Six-state clock model on the sodalite net, with J₁, J₂ and J₃

The infinite sodalite net has sites (2,1,0), (1,2,0), (2,0,1), (0,2,1), (1,0,2), (0,1,2), repeated with periods (2,2,2), (2,−2,2) and (−2,2,2), with metric R² = x² + y² + z². Each site has an angle φ that is a multiple of 60°, and H = Σ 2J cos(φᵢ − φⱼ), counting each pair once, with couplings labelled by symmetry class.

class | R² | example | pairs per site
1 | 2 | (2,1,0) to (1,2,0) | 2
2 | 4 | (2,−1,0) to (2,1,0) | 1
3 | 6 | (1,2,0) to (2,0,1) | 4

Bound the ground-state energy per site, E₀, for (J₁, J₂, J₃) = (−4, 1, 1), (8, 7, −1) and (3, 2, 1).

With spatial averages C = ⟨2cos(φᵢ − φⱼ)⟩, the energy per site is E = 2J₁C₁ + J₂C₂ + 4J₃C₃. An inequality that holds in every state of a small cluster can be averaged over all the cluster's symmetry images. That makes it a linear constraint on these moments in any configuration, periodic or not. Below, a, b, c, … are the values on a cluster's sites, in order, and brackets give the classes of their pairs. Each step adds a constraint that the last optimum violates, and minimizes E again. The steps were picked from a wider search, with the final certificate known.

For (−4, 1, 1), E = −8C₁ + C₂ + 4C₃. Term by term, E ≥ −26 at the moments (C₁, C₂, C₃) = (2, −2, −2).
On the triangle a (2,1,0), b (1,2,0), c (2,0,1) [ab, ac in class 1; bc in 3], with [ab] for 2cos(a − b), −3[ab] − 3[ac] + 2[bc] ≥ −8 in all 6³ states, so L₁ = 4 − 3C₁ + C₃ ≥ 0. It was −4 at the last optimum; now linear programming gives E ≥ −46/3 at (2/3, −2, −2).
On the equilateral triangle a (1,2,0), b (2,0,1), c (0,1,2) [all pairs in class 3], [ab] + [ac] + [bc] ≥ −3 in all 6³ states, so L₂ = 1 + C₃ ≥ 0. It was −1; now E ≥ −14 at (1, −2, −1).
On (2,−1,0), (2,1,0), (2,0,1) [ac, bc in 1; ab in 2], 2[ab] − 3[ac] − 3[bc] ≥ −8 in all 6³ states, so L₃ = 4 − 3C₁ + C₂ ≥ 0. It was −1; now E ≥ −13 at (1, −1, −1).
On the tetrahedron a (2,0,−1), b (2,1,0), c (1,2,0), d (2,0,1) [ab, bc, bd in 1; ad in 2; ac, cd in 3], −5[ab] + 4[ac] + 3[ad] − 6[bc] − 5[bd] + 4[cd] ≥ −18 in all 6⁴ states, so L₄ = 18 − 16C₁ + 3C₂ + 8C₃ ≥ 0. It was −9; now E ≥ −10 at (1, 2, −1).
The certificate is E + 10 = (1/2)L₄ + (1/2)(2 − C₂), in which no term is negative. From above, a search of periodic cells suggests φ = 300° at (0,1,2), (0,3,2); φ = 240° at (0,2,1), (0,2,3); φ = 180° at (1,2,0), (3,2,0); φ = 120° at (2,1,0), (2,3,0); φ = 60° at (2,0,1), (2,0,3); otherwise φ = 0°, with periods (4,0,0), (0,4,0), (0,0,4) (12-site cell). Per cell 2cos(φᵢ − φⱼ) sums to 24 over 24, 24 over 12 and −48 over 48 pairs, which matches the optimum, so E₀ = −10.
Relative to the ordering energy (a uniformly random configuration’s energy minus this one’s), 10, the gap went 160%, 53%, 40%, 30%, 0, and dropping one constraint reopens it to 30% (L₄). For general couplings the multipliers are −2J₁ − 8J₃ on L₁, (J₁ + 6J₃)/4 on L₄ and (3J₁ − 4J₂ + 18J₃)/4 on (2 − C₂). Varying J₂ alone, the proof holds for J₂ ≤ 3/2.

For (8, 7, −1), E = 16C₁ + 7C₂ − 4C₃. With L₁ to L₄, E ≥ −54 at (−2, −2, 2).
On the sites of L₃, 2[ab] + 3[ac] + 3[bc] ≥ −8 in all 6³ states, so L₅ = 4 + 3C₁ + C₂ ≥ 0. It was −4; now E ≥ −98/3 at (−2/3, −2, 2).
On (2,−1,0), (2,1,0), (1,0,2) [ab in 2; ac, bc in 3], 2[ab] − 3[ac] − 3[bc] ≥ −8 in all 6³ states, so L₆ = 4 + C₂ − 3C₃ ≥ 0. It was −4; now E ≥ −82/3 at (−2/3, −2, 2/3).
On the sites of L₃, 2[ab] + [ac] + [bc] ≥ −4 in all 6³ states, so L₇ = 2 + C₁ + C₂ ≥ 0. It was −2/3; now E ≥ −27 at (−1, −1, 1).
On the square a (2,0,−1), b (2,−1,0), c (2,1,0), d (2,0,1) [ab, ac, bd, cd in 1; ad, bc in 2], [ab] + [ac] + [ad] + [bc] + [bd] + [cd] ≥ −4 in all 6⁴ states, so L₈ = 2 + 2C₁ + C₂ ≥ 0. It was −1; now E ≥ −26 at (−2, 2, 2).
The certificate is E + 26 = 7L₈ + 2(2 + C₁) + 4(2 − C₃). Take φ = 240° at (1,2,0), (3,2,0), (2,0,1), (0,1,2), (0,3,2), (2,0,3); otherwise φ = 60°, with periods (4,0,0), (0,4,0), (0,0,4) (12-site cell). Per cell 2cos(φᵢ − φⱼ) sums to −48 over 24, 24 over 12 and 96 over 48 pairs, which matches the optimum, so E₀ = −26.
Relative to the ordering energy, 26, the gap went 108%, 26%, 5.1%, 3.8%, 0, and dropping one constraint reopens it to 3.8% (L₈). The simpler choice of φ = 240° at (2,0,1), (0,2,1); φ = 120° at (1,2,0), (1,0,2); otherwise φ = 0°, with periods (2,2,2), (2,−2,2), (−2,2,2) (6-site cell) has moments (−1, 2, −1), so the certificate's nonzero terms are L₈ = 2, 2 + C₁ = 1 and 2 − C₃ = 3, and it lies 7·2 + 2·1 + 4·3 = 28 above the lower bound.

For (3, 2, 1), E = 6C₁ + 2C₂ + 4C₃. With L₁ to L₈, E ≥ −12 at (−2, 2, −1).
On the sites of L₁, 3[ab] + 3[ac] + 2[bc] ≥ −8 in all 6³ states, so L₉ = 4 + 3C₁ + C₃ ≥ 0. It was −3; now E ≥ −10 at (−1, 0, −1).
On a (2,0,−1), b (2,1,0), c (1,2,0), d (3,2,0), e (2,0,1), add these lines, whose means follow the arrows:
  3([ab] + [bc] + [bd] + [be]) → 12C₁
  2([ae] + [cd]) → 4C₂
  2([ac] + [ad] + [ce] + [de]) → 8C₃
Over 6⁵ states the least sum is −12, so L₁₀ = 3 + 3C₁ + C₂ + 2C₃ ≥ 0. It was −2; now E ≥ −6 at (−7/5, 4/5, 1/5).
The certificate is E + 6 = 2L₁₀. Take φ = 240° at (2,0,1), (0,2,1); φ = 120° at (1,2,0), (1,0,2); otherwise φ = 0°, with periods (2,2,2), (2,−2,2), (−2,2,2) (6-site cell). Per cell 2cos(φᵢ − φⱼ) sums to −12 over 12, 12 over 6 and −24 over 24 pairs, and the moments are (−1, 2, −1), so E₀ = −6.
Relative to the ordering energy, 6, the gap went 100%, 67%, 0, and dropping one constraint reopens it to 67% (L₁₀).

The searches whose results were kept took 0.2 s.